Bounds from concavity in the t–J model on the sawtooth chain at n = 1/2

Spin-½ electrons move on an infinite one-dimensional lattice with sites A and B in each cell, and the operators c are projected so that no site is doubly occupied. Each cell's bonds, with the far end's cell offset in brackets, are of two types:
  α (base): A–A(1), with t = 1, J = 1
  β (teeth): A–B, B–A(1), with t = 1.5, J = 2.25
Coordination numbers are 4 for A, and 2 for B.

  H = Σ_bonds [−t T_ij + J(S_i·S_j − (1/4) n_i n_j)],

with T_ij = Σ_σ (c†_iσ c_jσ + h.c.), n_i = n_i↑ + n_i↓ and S_i the spin at i. There are n = 1/2 electrons per site, or 1 per cell, and e is the ground-state energy per site. Let x = 1.5 be the hopping on the β bonds. What do energy bounds at other values of x prove about w = ⟨∂H/∂x⟩ per site, in any ground state at x = 1.5?

Bounds on e and w are rounded outwards (lower ones down, upper ones up). Gaps come from the printed numbers.

Here w = −⟨T_ij on β bonds⟩, averaged over equivalent terms. The ground state at x = 1.5 is a trial state at any other x, so e(x) ≤ e(1.5) + (x − 1.5)w. A lower bound at a larger x therefore limits w from below, and one at a smaller x from above.

Lower bounds come from Anderson's argument. In a symmetry-averaged state equivalent terms have equal means, so one cell of H − μ Σ n_i has the same mean as any cluster operator h with the same total coefficient for each type of term. That mean is at least the lowest level of h over all particle numbers. The coefficients are optimized on the sites A0 B0 A1 B1 A2, and then on A0 B0 A1 B1 A2 B2 A3 B3 A4, there with T_ij and S_i·S_j allowed on further pairs, in 2 s a point. Sites are named by position, so B1 is site B of cell 1. Upper bounds are from matrix-product states of bond dimension up to 56. The gap between the two is given relative to the energy that the upper bound gains over uncorrelated sites, filled at random.

At x = 1.5, with sites numbered from 1 as listed, the coefficients on five sites, at μ = −1.33, round to
  h = −(T_13 + T_35)/2 − 0.78(T_12 + T_45)/2 − 2.22(T_23 + T_34)/2 + (S_1·S_3 + S_3·S_5)/2 + 1.31(S_1·S_2 + S_4·S_5)/2 + 3.19(S_2·S_3 + S_3·S_4)/2 − 0.25(n_1 n_3 + n_3 n_5)/2 − 0.25(n_1 n_2 + n_4 n_5)/2 − 0.875(n_2 n_3 + n_3 n_4)/2 + 0.19(n_1 + n_5)/2 + 1.14 n_3 + 1.33(n_2 + n_4)/2.
With 0, 1, 2, … electrons the lowest levels are about 0.00, −1.15, −1.928, −1.930, −1.77, −0.64. The proved minimum gives e ≥ [−1.9297 − 1.33]/2 ≥ −1.630.

At x = 3, the coefficients on five sites, at μ = −1.37, round to
  h = −(T_13 + T_35)/2 − 1.83(T_12 + T_45)/2 − 4.17(T_23 + T_34)/2 + (S_1·S_3 + S_3·S_5)/2 + 1.49(S_1·S_2 + S_4·S_5)/2 + 3.01(S_2·S_3 + S_3·S_4)/2 − 0.25(n_1 n_3 + n_3 n_5)/2 − 0.245(n_1 n_2 + n_4 n_5)/2 − 0.88(n_2 n_3 + n_3 n_4)/2 + 0.27(n_1 + n_5)/2 + 1.1 n_3 + 1.37(n_2 + n_4)/2.
The levels are about 0.00, −2.56, −3.805, −3.806, −3.17, −0.54. The proved minimum gives e ≥ [−3.8059 − 1.37]/2 ≥ −2.588.

The table's other lower bounds, including all those on 9 sites, come from separate certificates that are not shown. Unless stated otherwise, what follows uses the better lower bound in each row.
x | lower bound, 5 sites | lower bound, 9 sites | upper bound | uncorrelated sites | gap
0 | −0.917 | −0.875 | – | – | –
0.375 | −1.016 | −0.962 | – | – | –
0.75 | −1.190 | −1.134 | −1.106 | −0.172 | 3.0%
1.125 | −1.402 | −1.338 | – | – | –
1.5 | −1.630 | −1.556 | −1.518 | −0.172 | 2.8%
2.25 | −2.103 | −2.012 | – | – | –
3 | −2.588 | −2.481 | −2.425 | −0.172 | 2.5%
4.5 | −3.572 | −3.433 | – | – | –
6 | −4.562 | −4.394 | – | – | –

The chords from x = 1.5 are:
  to 0: w ≤ (−1.518 + 0.875)/1.5 ≤ −0.428
  to 0.375: w ≤ (−1.518 + 0.962)/1.125 ≤ −0.494
  to 0.75: w ≤ (−1.518 + 1.134)/0.75 ≤ −0.512
  to 1.125: w ≤ (−1.518 + 1.338)/0.375 ≤ −0.480
  to 2.25: w ≥ (−2.012 + 1.518)/0.75 ≥ −0.659
  to 3: w ≥ (−2.481 + 1.518)/1.5 ≥ −0.642
  to 4.5: w ≥ (−3.433 + 1.518)/3 ≥ −0.639
  to 6: w ≥ (−4.394 + 1.518)/4.5 ≥ −0.640
So −0.639 ≤ w ≤ −0.512, from x = 4.5 and 0.75. The trial state has −0.581 (uncertified). With five sites the range is −0.677 to −0.446. The short chord to 2.25 is not the best, and over so small a step the gap 0.038 amounts to 0.051 in w.

At x = 0.75 the best chords go to 1.5 and 0.375: w ≥ (−1.556 + 1.106)/0.75 ≥ −0.600 and w ≤ (−1.106 + 0.962)/0.375 ≤ −0.384, against −0.500 in the trial state.
At x = 3 the best chords go to 6 and 1.125: w ≥ (−4.394 + 2.425)/3 ≥ −0.657 and w ≤ (−2.425 + 1.338)/1.875 ≤ −0.579, against −0.618 in the trial state.
These two ranges overlap, so they do not prove that w changes at all. Concavity also fills in the table: e(1.875) is at least the average of −1.556 and −2.012, so at least −1.784, and at most −1.518 + 0.375 × (−0.512) ≤ −1.710.